Temple's bound for H₇⁶⁺ as a piece of the body-centred cubic lattice

Nuclei 1–7, each of charge 1, are fixed at (0,0,1), (1,1,0), (1,1,2), (2,2,1), (3,3,0), (3,3,2) and (4,4,1), in units of 2.5/√3. An electron in ℝ³, at distances r₁, …, r₇ from them, has H = −½Δ − 1/r₁ − … − 1/r₇ in atomic units. We enclose its ground energy E from a trial function's mean ⟨H⟩ and variance σ².

Bounds are rounded outwards (lower ones down, upper ones up), and gaps come from the printed numbers. Each basis's ⟨H⟩ and Eckart's numerator are rounded up, and ρ and Eckart's denominator down.

The point group D₂h makes the sites within {1,7} and {2,3,5,6} equivalent. The distances, which the sums use unrounded, are
site | to 1 | to 2 | to 3 | to 4 | to 5 | to 6 | to 7 | others' charge/distance, summed | ⟨H⟩ in its 1s orbital
1 | 0 | 2.5 | 2.5 | 4.08 | 6.29 | 6.29 | 8.16 | 1.49 | −1.97
2 | 2.5 | 0 | 2.89 | 2.5 | 4.08 | 5 | 6.29 | 1.75 | −2.23
4 | 4.08 | 2.5 | 2.5 | 0 | 2.5 | 2.5 | 4.08 | 2.09 | −2.55

The ground state has no node, so the group leaves it unchanged, and all trial functions below are invariant too. If ρ is at most the next level of that symmetry, then ⟨(H−E)(H−ρ)⟩ ≥ 0, so E ≥ ⟨H⟩ − σ²/(ρ − ⟨H⟩) once ⟨H⟩ < ρ. Birman–Schwinger with N Sturmian shells on each of the 7 sites and a bounded tail certifies these floors under the first three such levels:
N | lowest | second | third | time
2 | −4.53 | −4.51 | −4.49 | 20 ms
4 | −2.88 | −2.64 | −2.46 | 20 ms
6 | −2.69 | −2.28 | −1.97 | 40 ms
8 | −2.66 | −2.19 | −1.81 | 0.1 s
12 | −2.65 | −2.16 | −1.74 | 0.7 s
16 | −2.640 | −2.152 | −1.729 | 5.8 s
So take ρ = −2.16.

As a first trial function u, add up
e^(−0.5rᵢ²) + e^(−3rᵢ²) for i = 1,7;
3e^(−0.5rᵢ²) + 2e^(−3rᵢ²) for i = 2,3,5,6;
2e^(−0.1r₄²) + 10e^(−0.5r₄²) + 6e^(−3r₄²).
With T = −½Δ and V = T − H, normalized u has ⟨T⟩ = 0.423, ⟨V⟩ = 3.022, ‖Tu‖² = 0.705, 2⟨Tu,Vu⟩ = 3.764 and ⟨V²⟩ = 10.094. So ⟨H⟩ is in [−2.599, −2.598] and σ² = ‖Hu‖² − ⟨H⟩² ≈ 0.705 − 3.764 + 10.094 − 6.753, from unrounded integrals, is at most 0.282, which gives E ≥ −2.599 − 0.282/0.438 ≥ −3.25.

Now give each site Gaussians with exponents 0.025×2.5ʲ, j = 0–31 for s, 1–10 for p, 1–6 for d and 2–4 for f, and keep their combinations of that symmetry; the interval integrals take 16 s. Temple uses the Ritz vector, and Lehmann's bound is Temple's maximized over the basis, which grows in j or in angular momentum, whichever gives the smaller σ². The split is the percentage of σ² within 0.12 of a site, from 0.12 to 1.2, and beyond 1.2 (uncertified).
basis | size | ⟨H⟩ | σ² ≤ | split | Temple | Lehmann | its gap/(−E)
s, j≤3 | 12 | −2.574 | 0.375 | 38/52/10 | −3.48 | −3.39 | 31%
s, j≤6 | 21 | −2.622 | 0.250 | 79/16/5 | −3.17 | −3.08 | 17%
s, j≤10 | 33 | −2.624 | 0.0725 | 62/20/18 | −2.79 | −2.77 | 5.5%
s, j≤15 | 48 | −2.6240 | 0.0326 | 16/43/41 | −2.695 | −2.681 | 2.2%
sp, j≤15 | 78 | −2.6365 | 0.00888 | 51/25/24 | −2.656 | −2.654 | 0.66%
spd, j≤15 | 120 | −2.63770 | 0.00471 | 95/3/2 | −2.6476 | −2.6471 | 0.36%
spd, j≤20 | 135 | −2.63770 | 0.000680 | 68/18/14 | −2.6392 | −2.6390 | 0.049%
spd, j≤25 | 150 | −2.637700 | 0.000287 | 25/43/32 | −2.63831 | −2.63812 | 0.016%
spdf, j≤25 | 168 | −2.637719 | 0.000128 | 48/32/20 | −2.63799 | −2.63790 | 0.0069%
spdf, j≤31 | 186 | −2.6377194 | 8.46×10⁻⁵ | 22/48/30 | −2.637897 | −2.637810 | 0.0034%
In the last row Temple's bound is 8.46×10⁻⁵/0.478 ≈ 0.00018 under ⟨H⟩, and beats the Sturmian floor −2.640.

Raising the top exponent from 23283 to 2.3×10⁶ divides σ² by 6.9 and lifts Temple's bound by 0.0084, while the unrounded ⟨H⟩ moves by 8×10⁻⁹. A missing cusp costs variance in proportion to (charge × ψ)² at the site. The best ψ has |ψ| = 0.049 at {1,7}, |ψ| = 0.17 at {2,3,5,6} and |ψ| = 0.51 at {4}, which, counting every site, predicts shares of 1%, 31% and 68% (rounded to total 100%); within 0.12 of the sites, the row spd, j≤15 has 1%, 30% and 69%.

Leaving out some of the 186 functions moves the two unrounded bounds as follows:
left out | ⟨H⟩ rises by | Lehmann falls by
j>10 | 6.6×10⁻⁶ | 0.082
exponents up to 0.0625 | 3.9×10⁻⁷ | 5.1×10⁻⁶
p | 0.00073 | 0.0077
d | 0.00098 | 0.0061
f | 1.8×10⁻⁵ | 0.00022
those on {1,7} | 0.00074 | 0.00059
those on {2,3,5,6} | 0.024 | 0.024
those on {4} | 0.040 | 0.019

The second level's floor from N = 2, −4.51, is under E itself and can't serve as ρ. With ρ = −2.28 from N = 6, Temple's last gap would be 0.00024 in place of 0.00018. Ignoring symmetry, ρ couldn't exceed the first excited level, about −2.381 (uncertified), which would widen the gap at least 1.8-fold. Lehmann's method with two levels under ρ = −1.73 gives E ≥ −2.637767. Its floor for the second level of this symmetry, with the second Ritz value, puts that level in [−2.147752, −2.147671], which is [0.48996, 0.49010] above E. By Eckart's inequality, at most (⟨H⟩ − E)/(ρ − E) ≤ 4.8×10⁻⁵/0.477 ≤ 0.00011 of the last Ritz vector's squared norm lies outside the true state. Altogether −2.637767 ≤ E ≤ −2.6377194.